Particular solutions in a convex heptagon

The vertices are A(1, 0), B(6, 0), C(8, 2), D(7, 4), E(2, 4), F(0, 2) and G(0, 1), anticlockwise. Enclose the lowest eigenvalues of the continuum −∇² with hard walls.

Bounds are rounded outwards (lower ones down, upper ones up), and the relative error ε is rounded up.

In polar coordinates about a corner, with θ = 0 on the next side and continuous across the polygon, write [ν] = J_ν(0.918r) sin νθ. If ν is a multiple of 180°/angle, this vanishes on both adjacent sides. The sum u of the terms below solves −∇²u = 0.918²u exactly, and is fitted to be small on the walls. Every fit starts from an accurate finite-element estimate of the level.

corner | angle | terms | r, θ at (4, 2) | value there
A | 135° | 0.88[4/3] − 1.35[8/3] + 2.73[4] | 3.606, 33.7° | −0.0035
B | 135° | 1.58[4/3] − 1.09[8/3] − 0.76[4] | 2.828, 90.0° | 1.0040
C | 108.43° | 1.29[1.660] + 2.66[3.320] | 4.000, 63.4° | −0.0351
D | 116.57° | 1.22[1.544] − 2.57[3.088] | 3.606, 33.7° | −0.4502
E | 135° | 1.11[4/3] + 0.19[8/3] − 2.14[4] | 2.828, 90.0° | 0.4506
F | 135° | 1.53[4/3] + 1.46[8/3] | 4.000, 90.0° | −0.2560
G | 135° | 1.42[4/3] + 0.11[8/3] | 4.123, 59.0° | 0.2836

side | u at its midpoint, corner by corner | proved bound on its size along the side
AB | −1.0049 − 0.6301 + 0.7307 + 0.5513 + 0.3561 = 0.0031 | 0.0062
BC | 0.5263 + 1.0356 − 0.9674 − 0.2451 − 0.3511 = −0.0017 | 0.0024
CD | 0.7907 − 0.1458 − 0.6512 + 0.1701 − 0.1586 = 0.0052 | 0.0062
DE | −0.7674 + 0.3750 + 1.2543 − 0.5393 − 0.3245 = −0.0019 | 0.0074
EF | 0.775 − 0.359 − 0.419 − 0.414 + 0.419 = 0.002 | 0.021
FG | 0.2271 − 0.3519 + 0.0833 + 0.0589 − 0.0179 = −0.0005 | 0.013
GA | −0.0828 − 0.0827 − 0.0066 − 0.2046 + 0.3771 = 0.0004 | 0.0052

On the disc of radius 2 about (4, 2), the angular mean of u is 0.993 J₀(0.918r), whose square integrates to 0.993²π×2²(J₀² + J₁²), with J₀ = 0.319 and J₁ = 0.582 at the rim. So ‖u‖ ≥ 2.33. Then ε = (wall maximum)√area/‖u‖ ≤ 0.021√26.5/2.33 ≤ 0.047, and Moler–Payne puts a level between 0.918²/(1 ± ε), in [0.804, 0.885]. It is λ₁, since finite elements prove λ₂ ≥ 1.47. Longer sums, with the wavenumber refitted, give:

terms | relative error ε | lower | upper | time
24 | 0.0016 | 0.8409 | 0.8437 | 0.3 s
32 | 0.00079 | 0.8416 | 0.8430 | 0.3 s
40 | 1.4×10⁻⁵ | 0.842274 | 0.842299 | 0.3 s
48 | 9.5×10⁻⁷ | 0.8422854 | 0.8422871 | 0.4 s

With one corner left out and all 40 terms placed at the others, ε is 0.022 without E (ν = 4/3), 0.021 without B (ν = 4/3), 0.0093 without A (ν = 4/3), 0.0068 without D (ν = 1.544), 0.0062 without F (ν = 4/3), 0.0055 without G (ν = 4/3) and 0.0038 without C (ν = 1.660).

Higher levels are enclosed in the same way, and numbered by finite-element bounds on their neighbours.

level | the one before ≤ | the next ≥ | ε, 48 terms | enclosure
2 | 0.843 | 2.41 | 3.5×10⁻⁶ | 1.484758 to 1.484769
3 | 1.49 | 2.71 | 1.8×10⁻⁵ | 2.445425 to 2.445514
4 | 2.45 | 3.52 | 8.6×10⁻⁶ | 2.744946 to 2.744994